11 repelling beads joined by 10 springs into a tree

Classical beads a to k move in three dimensions. Each of the springs ab, bc, cd, cj, ck, de, dg, di, ef, gh has the energy r²/2, and each of the 55 pairs of beads adds 1/r, r being their distance. Springs can cross. Enclose the lowest energy E₀.

Bounds are rounded outwards (lower ones down, upper ones up), the best c down, and energies in other dimensions up. Unless stated otherwise, gaps come from the printed bounds.

For any w > 0, 1/r ≥ m(w) − wr²/2 with m = (3/2)w^(1/3), and equality at w = 1/r³. Giving each pair a weight w leaves Σ m(w) plus a quadratic form in the positions, with the matrix Ω = L − L(w), where L is the springs' graph Laplacian and L(w) that of the weights. So Ω ⪰ 0 proves E₀ ≥ Σ m(w).

Equal weights. The degrees are 1, 2, 4, 4, 2, 1, 2, 1, 1, 1, 1, and det(λ − L) = λ(λ − 1)(λ² − 3λ + 1)(λ⁷ − 16λ⁶ + 97λ⁵ − 283λ⁴ + 419λ³ − 305λ² + 100λ − 11). Its lowest nonzero root, 0.2148, must cover the eigenvalue 11w of L(w), so w = 0.01952 (rounded down) and E₀ ≥ 22.21.

Paths. There are 10, 15, 18, 10, 2 pairs at graph distances D = 1, 2, 3, 4, 5. Try w = c/D³. By Cauchy–Schwarz a pair's r² is at most D times the sum of r² along a shortest path, so it loads each spring there by c/D², shared equally among such paths. The loads, divided by c, are
cd: 1 + 6/4 + 12/9 + 9/16 + 2/25 = 4.4758
de dg: 1 + 4/4 + 7/9 + 5/16 + 1/25 = 3.1303
bc: 1 + 4/4 + 6/9 + 5/16 + 2/25 = 3.0592
di: 1 + 3/4 + 5/9 + 1/16 = 2.3681
cj ck: 1 + 3/4 + 4/9 + 2/16 = 2.3194
ef gh: 1 + 1/4 + 3/9 + 4/16 + 1/25 = 1.8733
ab: 1 + 1/4 + 3/9 + 3/16 + 2/25 = 1.8508
Loads up to 1 keep Ω ⪰ 0, so c ≈ 0.2234. The unrounded c gives m ≈ 0.9102, 0.4551, 0.3034, 0.2275, 0.1820 and E₀ ≥ 24.02. Testing Ω directly allows c = 0.3476, for 27.84.

Free weights. E is convex in the Gram matrix of the beads, so its minimum in 10 dimensions is easy to find, and its unrounded distances give the best w, here rounded down.
pairs | D | r | w | m | r in 3D
ab | 1 | 1.202 | 0.575 | 1.2473 | 1.20
bc | 1 | 1.565 | 0.26 | 0.9574 | 1.57
cd | 1 | 1.961 | 0.132 | 0.7637 | 1.97
cj ck | 1 | 1.293 | 0.462 | 1.1596 | 1.29
de dg | 1 | 1.557 | 0.264 | 0.9623 | 1.56
di | 1 | 1.281 | 0.475 | 1.1704 | 1.27
ef gh | 1 | 1.207 | 0.568 | 1.2422 | 1.21
ac | 2 | 2.766 | 0.0472 | 0.5421 | 2.77
bd | 2 | 3.268 | 0.0286 | 0.4587 | 3.29
bj bk | 2 | 2.102 | 0.107 | 0.7121 | 2.07–2.10
ce cg | 2 | 3.105 | 0.0333 | 0.4826 | 3.13
ci | 2 | 2.657 | 0.0533 | 0.5645 | 2.66
df dh | 2 | 2.764 | 0.0473 | 0.5425 | 2.76–2.77
dj dk | 2 | 2.749 | 0.0481 | 0.5455 | 2.76–2.77
eg | 2 | 2.405 | 0.0718 | 0.6234 | 2.38
ei gi | 2 | 2.136 | 0.102 | 0.7008 | 2.13
jk | 2 | 1.956 | 0.133 | 0.7657 | 1.94
ad | 3 | 4.409 | 0.0116 | 0.3396 | 4.44
aj ak | 3 | 3.119 | 0.0329 | 0.4806 | 3.08–3.12
be bg | 3 | 4.321 | 0.0123 | 0.3463 | 4.23–4.60
bi | 3 | 3.766 | 0.0187 | 0.3981 | 3.60
cf ch | 3 | 4.197 | 0.0135 | 0.3572 | 4.22–4.23
eh fg | 3 | 3.415 | 0.0251 | 0.4392 | 3.38–3.39
ej ek gj gk | 3 | 3.755 | 0.0188 | 0.3989 | 3.45–4.17
fi hi | 3 | 3.170 | 0.0313 | 0.4727 | 3.16
ij ik | 3 | 3.397 | 0.0255 | 0.4415 | 3.32–3.74
ae ag | 4 | 5.402 | 0.00634 | 0.2776 | 5.27–5.78
ai | 4 | 4.819 | 0.00893 | 0.3112 | 4.59
bf bh | 4 | 5.329 | 0.0066 | 0.2814 | 5.18–5.72
fh | 4 | 4.243 | 0.013 | 0.3527 | 4.20
fj fk hj hk | 4 | 4.763 | 0.00925 | 0.3149 | 4.33–5.33
af ah | 5 | 6.351 | 0.0039 | 0.2361 | 6.13–6.90
Ω has the diagonal 0.271, 0.866, 2.49, 2.634, 0.88, 0.273, 0.88, 0.273, 0.126, 0.135, 0.135, and exact elimination finds only the positive pivots 0.271, 0.199, 0.257, 0.640, 0.523, 0.004, 0.08, 0.001, 0.0008, 0.001. So E₀ ≥ 30.710. Weights of 14 digits (0.01 s) give 30.734, and with the best of 150 descents in 3D,
30.734 ≤ E₀ ≤ 30.765.

Relative to the upper bound, the gap is 28% with equal weights, 22% with paths, 9.5% with the best c and 0.10% with free weights. The relaxed optimum spans 5 dimensions (numerically), with Σx² = 43.0, 11.9, 4.24, 2.55, 1.91 along its principal axes. The trial has Σx² = 44.9, 14.3, 5.10. Of the gap, from unrounded values, 0.4% is the quadratic form Ω, and the tangents lose 99.6%, led by the rows of ej (28.4%), fj (26.9%) and ij (14.6%). The best energies found in 1D (38.751) and in 2D (31.156) obey the same bound.